Completing the square for Li₂H₆¹¹⁺ as a hexagonal bipyramid

Nuclei 1–6 (charge 1) are at height z = 0, 0.5 from the z axis, at azimuths 0°, 60°, …, 300°; nucleus 7 (charge 3) is at (0,0,0.5); nucleus 8 (charge 3) is at (0,0,−0.5). They are held fixed. An electron in ℝ³, at distances r₁, …, r₈ from them, has H = −½Δ − 1/r₁ − … − 1/r₆ − 3/r₇ − 3/r₈ in atomic units. We bound its ground energy E from below by an inequality that holds point by point.

Bounds are rounded outwards (lower ones down, upper ones up). Gaps, and the percentages of them closed, come from the printed numbers.

For any real vector field F, ‖∇ψ + Fψ‖² ≥ 0 shows that E is at least the infimum of W = V + ½div F − ½|F|², V being H's potential. With unit vectors uᵢ pointing away from the nuclei, div uᵢ = 2/rᵢ. So F = u₁ + u₂ + u₃ + u₄ + u₅ + u₆ + 3u₇ + 3u₈ cancels V exactly, but reaches |F| = 12 far away and proves only E ≥ −72.

The point group D₆h makes the sites within {1–6} and {7,8} equivalent. The distances are
site | to 1 | to 2 | to 3 | to 4 | to 5 | to 6 | to 7 | to 8
1 | 0 | 0.5 | 0.866 | 1 | 0.866 | 0.5 | 0.707 | 0.707
7 | 0.707 | 0.707 | 0.707 | 0.707 | 0.707 | 0.707 | 0 | 1

Keep those cusps but let F = Σ fᵢuᵢ weaken with tᵢ = rᵢ/(rᵢ + 0.6). Then V + ½div F = Σ [(fᵢ − Zᵢ)/rᵢ + ½uᵢ·∇fᵢ], Zᵢ being the charges. Tuning the coefficients, and then searching among round ones nearby, gives
f₁ = 1 − 2.5t₁ − 4.6t₁² + 0.5t₁(t₂+t₆) + 1.4t₁(t₃+t₅) − 2.3t₁t₄ + 1.9t₁(t₇+t₈),
f₇ = 3 − 2.4t₇ − 3.6t₇² + 1.7t₇(t₁+t₂+t₃+t₄+t₅+t₆) − 2t₇t₈,
and the others by symmetry. Far away every t is 1, so Σ fᵢ = 6×(−0.8) + 2×5.2 = 5.6 and W = −15.68. At some nearer points, in floating point, with W from the two rounded columns before it:
point | all tᵢ | all fᵢ | V + ½div F | ½F² | W
centroid | 0.45 0.45 0.45 0.45 0.45 0.45 0.45 0.45 | 0.01 0.01 0.01 0.01 0.01 0.01 2.86 2.86 | −18.386 | 0.000 | −18.386
midway 1–2 | 0.29 0.29 0.52 0.60 0.60 0.52 0.52 0.52 | 0.63 0.63 −0.27 −0.34 −0.34 −0.27 2.73 2.73 | −14.720 | 3.278 | −17.998
midway 1–7 | 0.37 0.45 0.54 0.57 0.54 0.45 0.37 0.57 | 0.35 0.02 −0.33 −0.35 −0.33 0.02 3.04 2.88 | −15.986 | 2.162 | −18.148
midway 1–3 | 0.42 0.29 0.42 0.52 0.56 0.52 0.48 0.48 | 0.15 0.59 0.15 −0.26 −0.22 −0.26 2.78 2.78 | −17.328 | 0.823 | −18.151
0.6 beyond 1, seen from the centroid | 0.50 0.61 0.70 0.73 0.70 0.61 0.67 0.67 | 0.32 −0.18 −0.58 −0.48 −0.58 −0.18 3.28 3.28 | −6.837 | 9.637 | −16.474
At a nucleus W stays finite, but can depend on the direction of approach: −15.86 ± 1.32 at 1 and −17.24 ± 0.18 at 7. The lowest value that a search finds is −18.434, at the distances 1.0, 1.2, 1.0, 0.59, 0.16, 0.59, 0.83, 0.83 from the nuclei. Points prove nothing between them, so interval arithmetic covers space, up to symmetry, with about 60000 boxes, and proves W ≥ −18.44 in all of them and beyond. Hence E ≥ −18.44.

W is concave in the coefficients, so tuning them is a convex problem. The proved floors below come from unrounded coefficients, tuned with a penalty on their size and a margin far away to spare boxes; the last column is the optimum without those, on sample points and uncertified. If ten million boxes give no proof, the penalty is raised, and the table counts only the last try. Gaps are measured from the top of −18.0156 ≤ E ≤ −18.0102, which 20 Sturmian shells give in 1.6 s.
terms in fᵢ | coefficients | E ≥ | gap/(−E) | boxes | time | optimum
tᵢ | 2 | −24.5 | 36% | 1000 | 0.3 s | −24.4
up to tᵢ² | 4 | −23.9 | 33% | 2000 | 0.2 s | −23.6
up to tᵢ⁴ | 8 | −19.5 | 8.3% | 600000 | 1.2 s | −19.4
up to tᵢ², tᵢtⱼ | 10 | −18.31 | 1.7% | 700000 | 4.3 s | −18.27
up to tᵢ³, tᵢtⱼ | 12 | −18.103 | 0.52% | 2000000 | 11 s | −18.100
up to tᵢ⁴, tᵢtⱼ, tᵢ²tⱼ, tᵢtⱼ² | 26 | −18.079 | 0.38% | 1000000 | 9.3 s | −18.028

From the optimum −23.6, two more powers of tᵢ close 75% of the gap, and the products tᵢtⱼ instead close 95%. In the second row, 70% of the optimum's Lagrange multipliers sit within 0.03 of {1–6}, where W swings over −21.19 ± 2.43 with the direction. With the products that swing is ± 1.21. Leaving out one product and its symmetric partners lowers the optimum −18.27 to −18.39 for t₁t₄ (1 apart), −18.38 for t₁t₃ (0.866 apart), −18.36 for t₁t₇ (0.707 apart) and −18.36 for t₇t₈ (1 apart), but widens the fourth row's optimal gap by under a fifth for t₁t₂ (0.5 apart).